Six-state clock model on the breathing kagome lattice, with J₁, J₂ and J₃

The infinite breathing kagome lattice has sites (0,0), (2,0), (0,2), repeated with periods (5,0) and (0,5), with metric R² = x² + xy + y². Each site has an angle φ that is a multiple of 60°, and H = Σ 2J cos(φᵢ − φⱼ), counting each pair once, with couplings labelled by symmetry class.

class | R² | example | pairs per site
1 | 4 | (0,0) to (2,0) | 1
2 | 9 | (−3,0) to (0,0) | 1
3 | 19 | (−3,0) to (0,2) | 2

Bound the ground-state energy per site, E₀, for (J₁, J₂, J₃) = (−5, −5, 4), (2, −1, 1), (−3, 1, 1) and (2, 1, −1).

With spatial averages C = ⟨2cos(φᵢ − φⱼ)⟩, the energy per site is E = J₁C₁ + J₂C₂ + 2J₃C₃. An inequality that holds in every state of a small cluster can be averaged over all the cluster's symmetry images. That makes it a linear constraint on these moments in any configuration, periodic or not. Below, a, b, c, … are the values on a cluster's sites, in order, and brackets give the classes of their pairs. Each step adds a constraint that the last optimum violates, and minimizes E again. The steps were picked from a wider search, with the final certificate known.

For (−5, −5, 4), E = −5C₁ − 5C₂ + 8C₃. Term by term, E ≥ −36 at the moments (C₁, C₂, C₃) = (2, 2, −2).
On the triangle a (−3,0), b (0,0), c (0,2) [bc in class 1; ab in 2; ac in 3], with [ab] for 2cos(a − b), −[ab] + [ac] − 2[bc] ≥ −4 in all 6³ states, so L₁ = 4 − 2C₁ − C₂ + C₃ ≥ 0. It was −4 at the last optimum; now linear programming gives E ≥ −26 at (0, 2, −2).
On the equilateral triangle a (5,0), b (0,2), c (2,5) [all pairs in class 3], [ab] + [ac] + [bc] ≥ −3 in all 6³ states, so L₂ = 1 + C₃ ≥ 0. It was −1; now E ≥ −41/2 at (1/2, 2, −1).
On the sites of L₁, −2[ab] + [ac] − [bc] ≥ −4 in all 6³ states, so L₃ = 4 − C₁ − 2C₂ + C₃ ≥ 0. It was −3/2; now E ≥ −18 at (1, 1, −1).
The certificate is E + 18 = (5/3)L₁ + (14/3)L₂ + (5/3)L₃, in which no term is negative. From above, a search of periodic cells suggests φ = 240° at (−3,−5), (0,2), (2,10); φ = 180° at (0,−8), (0,0), (0,5); φ = 60° at (2,−5), (5,2), (−3,10); φ = 0° at (5,−8), (5,0), (5,5); φ = 300° at (5,−5), (5,−3), (2,0), (−3,5), (5,7), (5,10); otherwise φ = 120°, with periods (10,0), (−10,20) (24-site cell). Per cell 2cos(φᵢ − φⱼ) sums to 20 over 24, 20 over 24 and −44 over 48 pairs, and the moments are (5/6, 5/6, −11/12), so −18 ≤ E₀ ≤ −47/3. The gap, (5/3)·(7/12) + (14/3)·(1/12) + (5/3)·(7/12) = 7/3, comes from L₁ = 7/12, L₂ = 1/12 and L₃ = 7/12. The search did not close it.
Relative to the ordering energy (a uniformly random configuration’s energy minus this one’s), 47/3, the gap went 130%, 66%, 31%, 15%, and dropping one constraint widens it to 31% (L₁), 45% (L₂) or 31% (L₃). The simpler choice of φ = 300° at (2,5); φ = 60° at (0,0); φ = 240° at (5,2), (5,5); φ = 120° at (2,0), (0,2); φ = 180° at (5,−3), (5,0), (−3,5); otherwise φ = 0°, with periods (10,0), (0,10) (12-site cell) has moments (5/6, 5/6, −5/6), so the certificate's nonzero terms are L₁ = 2/3, L₂ = 1/6 and L₃ = 2/3, and it lies (5/3)·(2/3) + (14/3)·(1/6) + (5/3)·(2/3) = 3 above the lower bound.

For (2, −1, 1), E = 2C₁ − C₂ + 2C₃. With L₁ to L₃, E ≥ −8 at (−2, 2, −1).
On (0,0), (2,0), (0,2) [all pairs in class 1], [ab] + [ac] + [bc] ≥ −3 in all 6³ states, so L₄ = 1 + C₁ ≥ 0. It was −1; now E ≥ −6 at (−1, 2, −1).
The certificate is E + 6 = 2L₂ + 2L₄ + (2 − C₂). Take φ = 300° where x − y ≡ 0 mod 3; φ = 180° for 1; otherwise φ = 60° (9-site cell). Per cell 2cos(φᵢ − φⱼ) sums to −9 over 9, 18 over 9 and −18 over 18 pairs, which matches the optimum, so E₀ = −6.
Relative to the ordering energy, 6, the gap went 33%, 0, and dropping one constraint reopens it to 25% (L₂) or 33% (L₄). For general couplings the multipliers are 2J₃ on L₂, J₁ on L₄ and −J₂ on (2 − C₂). Varying J₂ alone, the proof holds for J₂ ≤ 0. Above 0 the structure is beaten by φ = 300° where x − y ≡ 3 mod 5; φ = 180° for 0; otherwise φ = 60° (3-site cell), with moments (−1, −1, −1).

For (−3, 1, 1), E = −3C₁ + C₂ + 2C₃. With L₁ to L₄, E ≥ −10 at (2, −2, −1).
On (0,−3), (−3,0), (0,0) [all pairs in class 2], [ab] + [ac] + [bc] ≥ −3 in all 6³ states, so L₅ = 1 + C₂ ≥ 0. It was −1; now E ≥ −9 at (2, −1, −1).
The certificate is E + 9 = 2L₂ + L₅ + 3(2 − C₁). Take φ = 240° where x − y ≡ 0, 2, 13 mod 15; φ = 120° for 3, 5, 7; otherwise φ = 0° (9-site cell). Per cell 2cos(φᵢ − φⱼ) sums to 18 over 9, −9 over 9 and −18 over 18 pairs, which matches the optimum, so E₀ = −9.
Relative to the ordering energy, 9, the gap went 11%, 0, and dropping one constraint reopens it to 5.6% (L₂) or 11% (L₅). For general couplings the multipliers are 2J₃ on L₂, J₂ on L₅ and −J₁ on (2 − C₁). Varying J₃ alone, the proof holds for J₃ ≥ 0.

For (2, 1, −1), E = 2C₁ + C₂ − 2C₃. With L₁ to L₅, E ≥ −7 at (−1, −1, 2).
The certificate is E + 7 = 2L₄ + L₅ + 2(2 − C₃). Take φ = 240° where x − y ≡ 0, 7, 8 mod 15; φ = 120° for 2, 3, 10; otherwise φ = 0° (9-site cell). Per cell 2cos(φᵢ − φⱼ) sums to −9 over 9, −9 over 9 and 36 over 18 pairs, which matches the optimum, so E₀ = −7.
Relative to the ordering energy, 7, dropping one constraint reopens the gap to 29% (L₄) or 14% (L₅). The simpler choice of φ = 300° where x − y ≡ 3 mod 5; φ = 180° for 0; otherwise φ = 60° (3-site cell) has moments (−1, −1, −1), so the certificate's nonzero term is 2 − C₃ = 3, and it lies 2·3 = 6 above the lower bound.

The searches whose results were kept took 0.2 s.